A massless particle in a linear potential with an exponential centre in two dimensions: local-energy bounds for a nonlocal operator

In the continuum in two dimensions (ħ = c = 1), H = |p| + V(r), where |p| = √(−∇²) and V = r + 8e^(−r). Bound the lowest level E for m = 0, |m| = 1 and |m| = 3. Gaps are relative to the kinetic energy.

Bounds are rounded outwards (lower ones down, upper ones up). Gaps come from the printed numbers.

Dividing out r^|m| turns each sector into the radial problem in D = 2 + 2|m| dimensions. The kernel of |p| is negative off the diagonal, so Barta's inequality survives: E ≥ inf L, with L = V + (|p|ψ)/ψ, for any positive ψ. Take ψ = z^h Q(z), with z = a²/(a² + r²), h = (D + 1)/2 and a polynomial Q. Since z^h is the Poisson kernel, |p| acts on it by a derivative in a, and further derivatives give |p|z^(h+j) = z^h Tⱼ(z)/a, with T₀ = 2hz − 1 and Tⱼ₊₁ = Tⱼ + [Tⱼ/2 − (1 − z)(hTⱼ + zTⱼ′)]/(h + j). For each number of terms, a is chosen anew and linear programs choose Q, which is rounded to integers, and interval arithmetic proves each infimum. The tables show L at a few radii, the Ritz upper bound from the same functions, and the gap between the two bounds.

For m = 0, D = 2, and the recursion starts with T₀ = −1 + 3z, T₁ = −1/3 − 2z + 5z², T₂ = −1/5 − 3z/5 − 3z² + 7z³ and T₃ = −1/7 − 12z/35 − 6z²/7 − 4z³ + 9z⁴.
- a = 4 and Q = 1 give L = V + (−1 + 3z)/4 ≥ 3.41, tightest at r ≈ 2.2. This ψ has ⟨|p|⟩ = 1/4 and ⟨V⟩ ≈ 4.29511.
- a = 2.5 and Q = 11 − 10z give L = V + (−46 + 318z − 300z²)/(15Q) ≥ 3.55, tightest at r ≈ 2.2.
- a = 3 and Q = 1 + 8153z − 7846z² give L = V + (−17242 − 173931z + 964545z² − 823830z³)/(45Q) ≥ 3.65, tightest at r ≈ 0.23 and 2.4.
- a = 4 and Q = 7 − 51z + 122z² − 77z³ give L = V + (−17 + 381z − 2775z² + 5810z³ − 3465z⁴)/(20Q) ≥ 3.74, tightest at r ≈ 2.4.
- a = 3 and Q = 138 − 1472z + 5975z² − 9785z³ + 7009z⁴ − 1857z⁵ give L ≥ 3.813, tightest at r ≈ 2.3.
terms | L(0.5) | L(1.5) | L(3) | L(6) | L(15) | lower | upper | gap | lower bound's time
1 | 5.841 | 3.693 | 3.628 | 6.001 | 14.80 | 3.41 | 4.5452 | 236% | 4 ms
2 | 4.505 | 3.753 | 3.726 | 5.981 | 14.77 | 3.55 | 4.2834 | 152% | 70 ms
3 | 3.939 | 3.864 | 3.755 | 5.682 | 13.346 | 3.65 | 3.8739 | 47% | 0.1 s
4 | 3.979 | 3.910 | 3.783 | 4.044 | 14.97 | 3.74 | 3.8468 | 22% | 0.2 s
6 | 3.864 | 3.817 | 3.828 | 4.855 | 14.96 | 3.813 | 3.8329 | 4.1% | 0.5 s
With up to eight terms Ritz reaches 3.8311, which leaves a gap of 3.8% of the kinetic energy, itself about 0.481.

For |m| = 1, D = 4, and the recursion starts with T₀ = −1 + 5z, T₁ = −1/5 − 2z + 7z², T₂ = −3/35 − 3z/7 − 3z² + 9z³ and T₃ = −1/21 − 4z/21 − 2z²/3 − 4z³ + 11z⁴.
- a = 3 and Q = 1 give L = V + (−1 + 5z)/3 ≥ 3.8, tightest at r ≈ 2.5. This ψ has ⟨|p|⟩ = 2/3 and ⟨V⟩ ≈ 3.6752.
- a = 2.5 and Q = 9 − 8z give L = V + (−74 + 610z − 560z²)/(25Q) ≥ 3.88, tightest at r ≈ 2.5.
- a = 3 and Q = 1 + 9785z − 9347z² give L = V + (−40489 − 544570z + 3378760z² − 2944305z³)/(105Q) ≥ 3.94, tightest at r ≈ 0.26 and 2.5.
- a = 4 and Q = 16 − 105z + 227z² − 136z³ give L = V + (−838 + 22955z − 139160z² + 271635z³ − 157080z⁴)/(420Q) ≥ 4.04, tightest at r ≈ 2.5.
- a = 3 and Q = 298 − 3297z + 13776z² − 23350z³ + 17446z⁴ − 4855z⁵ give L ≥ 4.0881, tightest at r ≈ 2.6.
terms | L(0.5) | L(1.5) | L(3) | L(6) | L(15) | lower | upper | gap | lower bound's time
1 | 6.641 | 4.285 | 3.898 | 6.020 | 14.73 | 3.8 | 4.3419 | 71% | 4 ms
2 | 5.193 | 4.206 | 3.971 | 6.040 | 14.74 | 3.88 | 4.3027 | 55% | 70 ms
3 | 4.167 | 4.207 | 4.009 | 5.793 | 13.517 | 3.94 | 4.1162 | 23% | 0.1 s
4 | 4.113 | 4.188 | 4.062 | 5.153 | 15.04 | 4.04 | 4.1070 | 8.7% | 0.2 s
6 | 4.0929 | 4.0891 | 4.0913 | 5.0441 | 14.99 | 4.0881 | 4.09635 | 1.1% | 0.5 s
With up to eight terms Ritz reaches 4.09543, which leaves a gap of 0.95% of the kinetic energy, itself about 0.768.

For |m| = 3, D = 8, and the recursion starts with T₀ = −1 + 9z, T₁ = −1/9 − 2z + 11z², T₂ = −1/33 − 3z/11 − 3z² + 13z³ and T₃ = −5/429 − 12z/143 − 6z²/13 − 4z³ + 15z⁴.
- a = 3 and Q = 1 give L = V + (−1 + 9z)/3 ≥ 4.55, tightest at r ≈ 2.8. This ψ has ⟨|p|⟩ = 4/3 and ⟨V⟩ ≈ 3.5252.
- a = 3 and Q = 10 − 9z give L = V + (−3 + 36z − 33z²)/Q ≥ 4.59, tightest at r ≈ 2.6.
- a = 5 and Q = 4 − 17z + 19z² give L = V + (−266 + 6417z − 24156z² + 24453z³)/(495Q) ≥ 4.66, tightest at r ≈ 2.8.
- a = 4 and Q = 13 − 88z + 192z² − 115z³ give L = V + (−9910 + 322119z − 1918818z² + 3804372z³ − 2220075z⁴)/(5148Q) ≥ 4.715, tightest at r ≈ 2.9.
terms | L(0.6) | L(1.5) | L(3) | L(6) | L(15) | lower | upper | gap | lower bound's time
1 | 7.54 | 5.35 | 4.56 | 6.29 | 14.78 | 4.55 | 4.859 | 23% | 4 ms
2 | 5.81 | 4.96 | 4.63 | 6.37 | 14.83 | 4.59 | 4.859 | 20% | 60 ms
3 | 7.119 | 5.202 | 4.667 | 5.928 | 15.13 | 4.66 | 4.7728 | 8.3% | 0.1 s
4 | 4.830 | 4.912 | 4.716 | 5.623 | 15.10 | 4.715 | 4.7543 | 2.9% | 0.2 s
With up to eight terms Ritz reaches 4.7499, which leaves a gap of 2.6% of the kinetic energy, itself about 1.36.

The step from m = 0 to |m| = 1 is between 0.257 and 0.283.